A particle on a graph of seven sites and eight bonds with four leads

A particle hops with amplitude −1 along the bonds 1–2, 1–3, 2–4, 3–4, 3–5, 4–6, 5–6, 6–7, and along semi-infinite chains: one at site 1, two at site 3 and one at site 6. The graph's sites have energies ε, and the chains' sites 0. Is the bottom of the spectrum, E₀, a bound state below the band edge −2?
  (a) ε = (1, 0, 1, 1, 0, 0, 0)
  (b) ε = (0, 0, 0, 1, 1, 2, 2)
  (c) ε = (0, 0, 0, 0, 0, 0, 0)
  (d) ε = (3, 1, 1, 0, 2, 0, 3)

Bounds are rounded outwards (lower ones down, upper ones up). Percentages come from the rounded numbers as printed.

(a) No hopping is positive, so for any positive ψ, H minus the ratios Hψ/ψ is a sum of squares. The least ratio is therefore a lower bound, even if ψ is not normalizable. Let ψ change by a factor x with each step out along a chain, where the ratio is then −x − 1/x. With x = 6/11 and ψ = (14, 15, 24, 20, 22, 29, 12), Hψ on the graph is
  14 − 15 − 24 − 84/11 = −359/11, −14 − 20 = −34, 24 − 14 − 20 − 22 − 288/11 = −640/11, 20 − 15 − 24 − 29 = −48, −24 − 29 = −53, −20 − 22 − 12 − 174/11 = −768/11, −29
The least ratio is −80/33 there and −157/66 outside, so E₀ ≥ −80/33 ≥ −2.4243.

For an upper bound, take x = 1/2 and ψ = (4, 4, 7, 6, 7, 9, 4). A chain at site i has the amplitudes ψᵢx, ψᵢx², …, which add ψᵢ²x²/(1 − x²) to the squared norm and −2ψᵢ²x/(1 − x²) to the energy. Over the chains Σψᵢ² = 195, so ⟨H⟩ = [−2(16 + 28 + 24 + 42 + 49 + 54 + 63 + 36) + 16 + 49 + 36 − 195·(4/3)]/[263 + 195·(1/3)] = −783/328 ≤ −2.3871. As that is below −2, the particle binds.

Hence −2.4243 ≤ E₀ ≤ −2.3871, a gap of 9.6% of the trial state's binding energy (2.3871 − 2 = 0.3871). Numerically (uncertified) E₀ ≈ −2.3914, so the lower bound has 88% of the slack.

(b) With x = 1/2 and ψ = (19, 13, 26, 13, 9, 6, 2), Hψ is
  −13 − 26 − 19/2 = −97/2, −19 − 13 = −32, −19 − 13 − 9 − 26 = −67, 13 − 13 − 26 − 6 = −32, 9 − 26 − 6 = −23, 12 − 13 − 9 − 2 − 3 = −15, 4 − 6 = −2
The least ratio is −67/26 there and −5/2 outside, so E₀ ≥ −67/26 ≥ −2.5770.

For an upper bound, take x = 1/2 and ψ = (6, 4, 8, 4, 3, 2, 0). Over the chains Σψᵢ² = 168, so ⟨H⟩ = [−2(24 + 48 + 16 + 32 + 24 + 8 + 6) + 16 + 9 + 8 − 168·(4/3)]/[145 + 168·(1/3)] = −169/67 ≤ −2.5223. As that is below −2, the particle binds.

Hence −2.5770 ≤ E₀ ≤ −2.5223, a gap of 10% of the trial state's binding energy (2.5223 − 2 = 0.5223). Numerically E₀ ≈ −2.5290, so the lower bound has 88% of the slack.

(c) With x = 5/12 and ψ = (14, 11, 22, 17, 13, 15, 6), Hψ is
  −11 − 22 − 35/6 = −233/6, −14 − 17 = −31, −14 − 17 − 13 − 55/3 = −187/3, −11 − 22 − 15 = −48, −22 − 15 = −37, −17 − 13 − 6 − 25/4 = −169/4, −15
The least ratio is −37/13 there and −169/60 outside, so E₀ ≥ −37/13 ≥ −2.8462.

For an upper bound, take x = 2/5 and ψ = (5, 4, 8, 6, 5, 5, 2). Over the chains Σψᵢ² = 178, so ⟨H⟩ = [−2(20 + 40 + 24 + 48 + 40 + 30 + 25 + 10) − 178·(20/21)]/[195 + 178·(4/21)] ≤ −2.8113. As that is below −2, the particle binds.

Hence −2.8462 ≤ E₀ ≤ −2.8113, a gap of 4.3% of the trial state's binding energy (2.8113 − 2 = 0.8113). Numerically E₀ ≈ −2.8151, so the lower bound has 89% of the slack.

(d) With x = 3/5 and ψ = (8, 12, 25, 30, 13, 30, 6), Hψ is
  24 − 12 − 25 − 24/5 = −89/5, 12 − 8 − 30 = −26, 25 − 8 − 30 − 13 − 30 = −56, −12 − 25 − 30 = −67, 26 − 25 − 30 = −29, −30 − 13 − 6 − 18 = −67, 18 − 30 = −12
The least ratio is −56/25 there and −34/15 outside, so E₀ ≥ −34/15 ≥ −2.2667.

For an upper bound, take x = 3/5 and ψ = (2, 3, 6, 7, 3, 7, 1). Over the chains Σψᵢ² = 125, so ⟨H⟩ = [−2(6 + 12 + 21 + 42 + 18 + 49 + 21 + 7) + 12 + 9 + 36 + 18 + 3 − 125·(15/8)]/[157 + 125·(9/16)] = −8134/3637 ≤ −2.2364. As that is below −2, the particle binds.

Hence −2.2667 ≤ E₀ ≤ −2.2364, a gap of 13% of the trial state's binding energy (2.2364 − 2 = 0.2364). Numerically E₀ ≈ −2.2404, so the lower bound has 87% of the slack.